Local-energy lower bounds in the singlet M = 0⁻ sector of charges −1, −1, +3/2 with masses 1, 1, 8 in a plane

Particles 1, 2 and 3 have charges −1, −1, +3/2 and masses 1, 1, 8, and move in a continuous plane, with 1/r potentials. The first two are identical, with spin ½. With ħ = 1,
H = p₁²/2 + p₂²/2 + p₃²/16 − 1.5/r₁ − 1.5/r₂ + 1/r₁₂,
where r₁ and r₂ are measured from particle 3 and p₃ = −p₁ − p₂.
The singlet M = 0⁻ sector has angular momentum 0, odd parity under reflection and symmetry in the positions of 1 and 2. It has no s orbitals, so its continuum starts at E∞ = −4/9, the 2p energy of the pair (1, 3), whose reduced mass is 8/9. Bound the bottom E₁ of its spectrum from below without knowing any higher level, with gaps relative to the binding energy B = E∞ − E₁.

Bounds and the final range are rounded outwards (lower ends down, upper ends up). Gaps come from the printed numbers.

Barta's inequality. Every function of the sector is A times a function of r₁, r₂, r₁₂, with A = x₁y₂ − y₁x₂. Exchange symmetry forces a node on r₁ = r₂. Take φ = N exp(−S) with N = A(r₂² − r₁²), which needn't be normalizable. Writing ψ = φf gives ⟨H⟩ = ∫ |φ|² Σᵢ|∇ᵢf|²/(2mᵢ) + ⟨Hφ/φ⟩, so E₁ is at least the infimum of the local energy Hφ/φ = V + Σᵢ(ΔᵢS − |∇ᵢS|² + 2∇ᵢS·∇ᵢN/N)/(2mᵢ), as the kinetic energy annihilates N. The poles of the potential V cancel if S's slope in each distance is exactly that pair's reduced mass times its attraction, divided by ½ (in a plane) plus the order of N's zero where that pair meets, here (8/9) × 1.5/1.5 and −0.5 × 1/2.5. That gives S₀ = (8/9)r₁ + (8/9)r₂ − 0.2r₁₂ and, with θᵢ the angle at particle i,
Hφ/φ = −209/225 + (8/45) cos θ₁ + (8/45) cos θ₂ − (8/81) cos θ₃ + (2 + (2/9) cos θ₃)/(r₁ + r₂),
whose last term is positive and vanishes far out. The rest is least on a straight line, since a stationary triangle would need all three cosines' coefficients to share a strict sign. With particle 1, 2 or 3 in the middle it is −2081/2025, −2081/2025 or −961/2025, so E₁ ≥ −2081/2025. Dropping the repulsion and p₃² gives −0.68, which is better. From above, 142 Hylleraas terms give E₁ ≤ −0.475029, which sets the scale B ≈ 0.03058.

Cubic corrections. Take S = S₀ + P/(ℓ² + r₁² + r₂²) with ℓ = 10, where the cubic P leaves those slopes unchanged wherever two particles meet. Hφ/φ is concave in P, so the best P solves a convex problem. Its terms were dropped one at a time, always the one least missed on a sample of triangles. The table admits them in the reverse order, and gives the best bound so far:
term added | E₁ ≥ | gap/B
(r₁ + r₂)(r₁r₂ − r₁₂²) | −0.873 | 13
(r₁³ + r₂³) | −0.649 | 5.7
r₁₂² | −0.612 | 4.5
r₁₂³ | −0.5706 | 3.1
[r₁r₂(r₁ + r₂ − r₁₂) + r₁₂(r₁² + r₂²)/2] | −0.564 | 2.9
(r₁² + r₂²) | −0.5624 | 2.9
With all the terms, ℓ = 3 gives −0.597, ℓ = 6 gives −0.575 and ℓ = 30 gives −0.599.

Certificates. Clearing denominators turns Hφ/φ − E into a polynomial of degree 12, and its Bernstein coefficients are checked to be nonnegative on boxes of size and shape that cover all triangles, however large. With P's coefficients rounded, which can cost a little,
P = −0.15(r₁ + r₂)(r₁r₂ − r₁₂²) proves E₁ ≥ −0.883;
P = −0.277(r₁³ + r₂³) − 0.105(r₁ + r₂)(r₁r₂ − r₁₂²) proves E₁ ≥ −0.65;
P = 0.92r₁₂² − 0.55(r₁³ + r₂³) − 0.067r₁₂³ − 0.17(r₁ + r₂)(r₁r₂ − r₁₂²) proves E₁ ≥ −0.5721. On a few triangles, the local energy of S₀ compares as follows with that for the last P, whose three parts use the unrounded slopes:
r₁, r₂, r₁₂ | Hφ/φ for S₀ | S's three slopes | V | terms linear in S | quadratic term | Hφ/φ
3, 6, 3 | −0.781 | 0.753, 0.517, −0.111 | −0.4167 | 0.4332 | −0.5566 | −0.5401
3, 15, 18 | −0.376 | 0.909, 0.190, 0.0340 | −0.544 | 0.525 | −0.502 | −0.521
6, 9, 12 | −0.497 | 0.650, 0.378, 0.0504 | −0.333 | 0.189 | −0.352 | −0.496
6, 30, 30 | −0.691 | 0.902, 0.183, 0.0331 | −0.267 | 0.268 | −0.488 | −0.487
9, 12, 15 | −0.585 | 0.569, 0.337, 0.0753 | −0.225 | 0.100 | −0.298 | −0.423
12, 15, 3 | −0.945 | 0.565, 0.407, −0.133 | 0.108 | −0.109 | −0.340 | −0.341

What holds the cubic bound down at ℓ = 10. The dual optimum (uncertified) is a distribution over the triangles where Hφ/φ is least, here with r₁ ≤ r₂. Each row merges nearby triangles and shows the heaviest:
weight | r₁, r₂, r₁₂
34% | infinitely large, as ≈ 0 : 1.00 : 1.00 (flat)
33% | 16.7, 57.8, 71.4
19% | 1.19, 6.12, 4.93 (flat)
14% | 5.9, 5.9, 11.4
< 1% | all others

Higher degrees. Take S = S₀ + P/(ℓ² + r₁² + r₂²)ⁿ, with P of degree 2n + 1 and ℓ from a coarse scan:
n | coefficients | ℓ | E₁ ≥ | gap/B | seconds
1 | 6 | 10 | −0.5624 | 2.9 | 0.4
2 | 23 | 20 | −0.48189 | 0.22 | 2
3 | 55 | 10 | −0.475983 | 0.031 | 10
4 | 106 | 8 | −0.475208 | 0.0059 | 50
So −0.475208 ≤ E₁ ≤ −0.475029. The binding energy lies between 0.030584 and 0.030764.